Ising tree of seven spins with a uniform cavity mode

With Pauli matrices X, Y, Z, and no cut-off on the quanta, whose energy is the unit,
H = h + a†a + gV(a + a†), g = 0.2,
h = X₁ + X₂ + X₃ + X₄ + X₅ + X₆ + X₇ − 0.5(Z₁Z₂ + Z₂Z₃ + Z₂Z₇ + Z₃Z₄ + Z₄Z₅ + Z₄Z₆),
V = X₁ + X₂ + X₃ + X₄ + X₅ + X₆ + X₇.
Enclose the lowest energy E.

Bounds are rounded outwards (lower ones down, upper ones up). Gaps come from the printed numbers.

h has the lowest level −7.383. With |A|² = A†A, dropping |a + gV|² leaves h − 0.04V² ≥ −9.232, where
V² = 7 + 2(X₁X₂ + X₁X₃ + X₁X₄ + X₁X₅ + X₁X₆ + X₁X₇ + X₂X₃ + X₂X₄ + X₂X₅ + X₂X₆ + X₂X₇ + X₃X₄ + X₃X₅ + X₃X₆ + X₃X₇ + X₄X₅ + X₄X₆ + X₄X₇ + X₅X₆ + X₅X₇ + X₆X₇).
The bound ignores the commutators
C = [h, V] = −i(Y₁Z₂ + Z₁Y₂ + Y₂Z₃ + Z₂Y₃ + Y₂Z₇ + Z₂Y₇ + Y₃Z₄ + Z₃Y₄ + Y₄Z₅ + Z₄Y₅ + Y₄Z₆ + Z₄Y₆),
D = [V, C] = −4(Y₁Y₂ − Z₁Z₂ + Y₂Y₃ − Z₂Z₃ + Y₂Y₇ − Z₂Z₇ + Y₃Y₄ − Z₃Z₄ + Y₄Y₅ − Z₄Z₅ + Y₄Y₆ − Z₄Z₆),
C†C = 12 + 2(X₁X₂ + Y₁Y₃ + Z₁Z₃ + Y₁Y₇ + Z₁Z₇ + X₂X₃ + Y₂Y₄ + Z₂Z₄ + X₂X₇ + X₃X₄ + Y₃Y₅ + Z₃Z₅ + Y₃Y₆ + Z₃Z₆ + Y₃Y₇ + Z₃Z₇ + X₄X₅ + X₄X₆ + Y₅Y₆ + Z₅Z₆) + 2(Y₁Z₂Y₃Z₄ + Y₁Z₂Z₃Y₄ + Z₁Y₂Y₃Z₄ + Z₁Y₂Z₃Y₄ + Y₁Z₂Y₄Z₅ + Y₁Z₂Z₄Y₅ + Z₁Y₂Y₄Z₅ + Z₁Y₂Z₄Y₅ + Y₁Z₂Y₄Z₆ + Y₁Z₂Z₄Y₆ + Z₁Y₂Y₄Z₆ + Z₁Y₂Z₄Y₆ + Y₂Z₃Y₄Z₅ + Y₂Z₃Z₄Y₅ + Z₂Y₃Y₄Z₅ + Z₂Y₃Z₄Y₅ + Y₂Z₃Y₄Z₆ + Y₂Z₃Z₄Y₆ + Z₂Y₃Y₄Z₆ + Z₂Y₃Z₄Y₆ + Y₂Y₃Z₄Z₇ + Y₂Z₃Y₄Z₇ + Z₂Y₃Z₄Y₇ + Z₂Z₃Y₄Y₇ + Y₂Y₄Z₅Z₇ + Y₂Z₄Y₅Z₇ + Z₂Y₄Z₅Y₇ + Z₂Z₄Y₅Y₇ + Y₂Y₄Z₆Z₇ + Y₂Z₄Y₆Z₇ + Z₂Y₄Z₆Y₇ + Z₂Z₄Y₆Y₇).

Eigenstates have ⟨[H, Va]⟩ = ⟨(C − V)a − gV²⟩ = 0. Adding cg times this and its adjoint turns the square into |a + g(1 − c)V − gcC|², and leaves h − g²[(1 + c²)V² − c(1 − c)D + c²C†C]. Its lowest level, a lower bound on E for any c, is at least −9.227 at c = 0.02, −9.225 at 0.03, −9.223 at 0.05, −9.231 at 0.1 and −9.255 at 0.15 (near the best of eleven values tried, 60 ms in all). For c = 0.05 the operator is
h − 0.0401V² + 0.0019D − 0.0001C†C.

The adiabatic bound works with the coordinate q = (a + a†)/2 instead. The zero-point energy of an oscillator of frequency κ gives a†a ≥ (1 − κ²)q² − (1 − κ)/2, and what is left can be minimized at each q. The lowest level of h + 0.4qV is concave in q, so it lies above its chords, and its slope is at most 2.8 in size. At q = −1.6, −1.4, …, 1.6 it is at least −3.669, −4.01, −4.414, −4.861, −5.336, −5.832, −6.34, −6.858, −7.383, −7.914, −8.449, −8.987, −9.528, −10.071, −10.616, −11.163, −11.711. With κ = 0.15 the worst piece is −7.327 − 2.74q + 0.9775q² − 0.425, at q ≈ 1.402, so E ≥ −9.673. A finer and wider grid gives −9.672 at κ = 0.15, and a coherent state at q = 1.35 gives E ≤ −9.203.

Ritz gives −8.307 with 1 quantum, −8.757 with 2, −9.114 with 4 and −9.20638 with 8. From below, E ≥ x if every 128×128 pivot Fₙ = h + n − x − (n + 1)g²VFₙ₊₁⁻¹V is positive, where a completed square shows Fₙ ≥ n/2 for large n. With that and Ritz at 24 quanta, E is in [−9.2072479, −9.2072478] (0.6 s). Relative to the shift from h's level (≈ 1.82) the gaps are 1.4% (square), 0.87% (commutator) and 26% (adiabatic).

uncertified means | h | V² | D | C†C
lowest level at c = 0 | −7.35 | 47.02 | 8.48 | 23.88
at c = 0.05 | −7.35 | 47.14 | 8.24 | 23.89
Ritz state, with ⟨a†a⟩ ≈ 1.9 | −7.33 | 47.33 | 7.76 | 24.00

As g varies, with the lower bounds on the left:
g | square | commutator (c) | adiabatic (κ) | E | coherent state
0.05 | −7.496 | −7.495 (0.05) | −7.748 (0.65) | [−7.493, −7.492] | −7.492
0.1 | −7.838 | −7.834 (0.05) | −8.211 (0.4) | [−7.828, −7.827] | −7.825
0.15 | −8.414 | −8.408 (0.05) | −8.836 (0.2) | [−8.396, −8.395] | −8.392
0.2 | −9.232 | −9.223 (0.05) | −9.672 (0.15) | [−9.208, −9.207] | −9.203
0.3 | −11.610 | −11.599 (0.03) | −12.063 (0.05) | [−11.580, −11.579] | −11.576
0.4 | −14.985 | −14.975 (0.03) | −15.451 (0.05) | [−14.958, −14.957] | −14.955